An electron in a layer with a Coulomb-like wall potential and an electric field: Temple and Lehmann bounds

In effective atomic units, H = −½ d²/dz² + 1/z + 0.25z acts in the 1D continuum region 0 < z < 4, with ψ = 0 on both walls. The electric force is 0.25, towards the left wall. Enclose E, the second level.

Bounds, including intermediate ones, are rounded outwards (lower ones down, upper ones up). Gaps and percentages come from the printed numbers.

If E < ρ ≤ E₃, the third level, then (H − E)(H − ρ) ≥ 0. That gives Temple's E ≥ ⟨H⟩ − variance/(ρ − ⟨H⟩) whenever ⟨H⟩ < ρ. Since 1/z + 0.25z ≥ 1, and the third level without it is at least 2.775, E₃ ≥ 3.775. Rounding down, take ρ = 3.7.

Put z = 4x and write ψ = f(x). On 0 < x < 1,
  Hf = [−x f″ + (8 + 32x²)f]/(32x).
The measure is dx, and f needs f(0) = 0 and f(1) = 0. The first four basis functions are
  f₁ = x − x²,  Hf₁ = 5/16 − (1/4)x + x² − x³
  f₂ = x² − x³,  Hf₂ = −1/16 + (7/16)x − (1/4)x² + x³ − x⁴
  f₃ = x³ − x⁴,  Hf₃ = −(3/16)x + (5/8)x² − (1/4)x³ + x⁴ − x⁵
  f₄ = x⁴ − x⁵,  Hf₄ = −(3/8)x² + (7/8)x³ − (1/4)x⁴ + x⁵ − x⁶
i, j | ⟨fᵢ, fⱼ⟩ | ⟨fᵢ, Hfⱼ⟩ | ⟨Hfᵢ, Hfⱼ⟩
1, 1 | 1/30 | 23/480 | 2069/26880
1, 2 | 1/60 | 31/1344 | 337/10752
2, 2 | 1/105 | 1/70 | 1901/80640
1, 3 | 1/105 | 89/6720 | 3109/161280
2, 3 | 1/168 | 191/20160 | 709/40320
3, 3 | 1/252 | 1/144 | 283/18480
1, 4 | 1/168 | 17/2016 | 2161/161280
2, 4 | 1/252 | 67/10080 | 137/9856
3, 4 | 1/360 | 1163/221760 | 4777/354816
4, 4 | 1/495 | 31/7392 | 73891/5765760

The 2×2 secular equation 1792ε² − 7392ε + 6887 = 0 has roots 1.4217 and 2.7034 (rounded up), so E ≤ 2.7034. Lehmann's vector, which maximizes the Temple bound, is near
  f = f₂ = x² − x³,
  Hf = −1/16 + (7/16)x − (1/4)x² + x³ − x⁴,
with ⟨H⟩ = 3/2 ≈ 1.5000 and variance 0.2253. Subtracting 0.2253/2.2 ≈ 0.1024 gives E ≥ 1.397.
The 3×3 secular equation 768ε³ − 6864ε² + 18020ε − 13873 = 0 has roots 1.3974, 2.6361 and 4.9042 (rounded up), so E ≤ 2.6361. Lehmann's vector is near
  f = 2f₂ − f₃ = 2x² − 3x³ + x⁴,
  Hf = −1/8 + (17/16)x − (9/8)x² + (9/4)x³ − 3x⁴ + x⁵,
with ⟨H⟩ = 33/23 ≈ 1.4348 and variance 0.09283. Subtracting 0.09283/2.265 ≈ 0.0410 gives E ≥ 1.3938.
The 4×4 secular equation ε⁴ − 17.0000ε³ + 94.0824ε² − 199.469ε + 137.592 ≈ 0 has roots 1.3973, 2.4745, 4.7498 and 8.3786 (rounded up), so E ≤ 2.4745. Lehmann's vector is near
  f = f₁ + 8f₂ − 28f₃ + 17f₄ = x + 7x² − 36x³ + 45x⁴ − 17x⁵,
  Hf = −3/16 + (17/2)x − (199/8)x² + (231/8)x³ − (161/4)x⁴ + 45x⁵ − 17x⁶,
with ⟨H⟩ = 1435/579 ≈ 2.4784 and variance 0.056624. Subtracting 0.056624/1.2216 ≈ 0.0464 gives E ≥ 2.4320.

More polynomials close the gap, which is given relative to Δ = E₃ − E ≈ 1.65:
functions | Ritz upper | Temple with Ritz's vector | Lehmann lower | gap/Δ | seconds
2 | 2.8 | 0.2 | 1.3 | 0.91 | 0.002
3 | 2.7 | 1.1 | 1.3 | 0.85 | 0.003
4 | 2.475 | 2.352 | 2.435 | 0.024 | 0.004
5 | 2.474 | 2.380 | 2.444 | 0.018 | 0.005
7 | 2.46953 | 2.46793 | 2.46902 | 3.1e-4 | 0.008
9 | 2.4694953 | 2.4694884 | 2.4694932 | 1.3e-6 | 0.02
12 | 2.46949521205 | 2.46949521114 | 2.46949521181 | 1.5e-10 | 0.02

The lower bound that each floor gives, with four functions (the last is min Hψ/ψ for a polynomial with two nodes):
floor | ρ | Lehmann
potential's minimum | 3.775 | 2.4386
local energy | 4.11 | 2.4475
At ρ = 3.7, raising the lower bound from 2.435 to 2.46949521181 closes 86% of the 4-function gap.

Local-energy bounds on the same level with ∂ψ/∂z = −σψ at z = 4:
σ | lower | upper
0 | 1.8845 | 1.8846
0.2 | 1.9397 | 1.9398
2 | 2.2212 | 2.2213
∞ (ψ = 0) | 2.4694 | 2.4695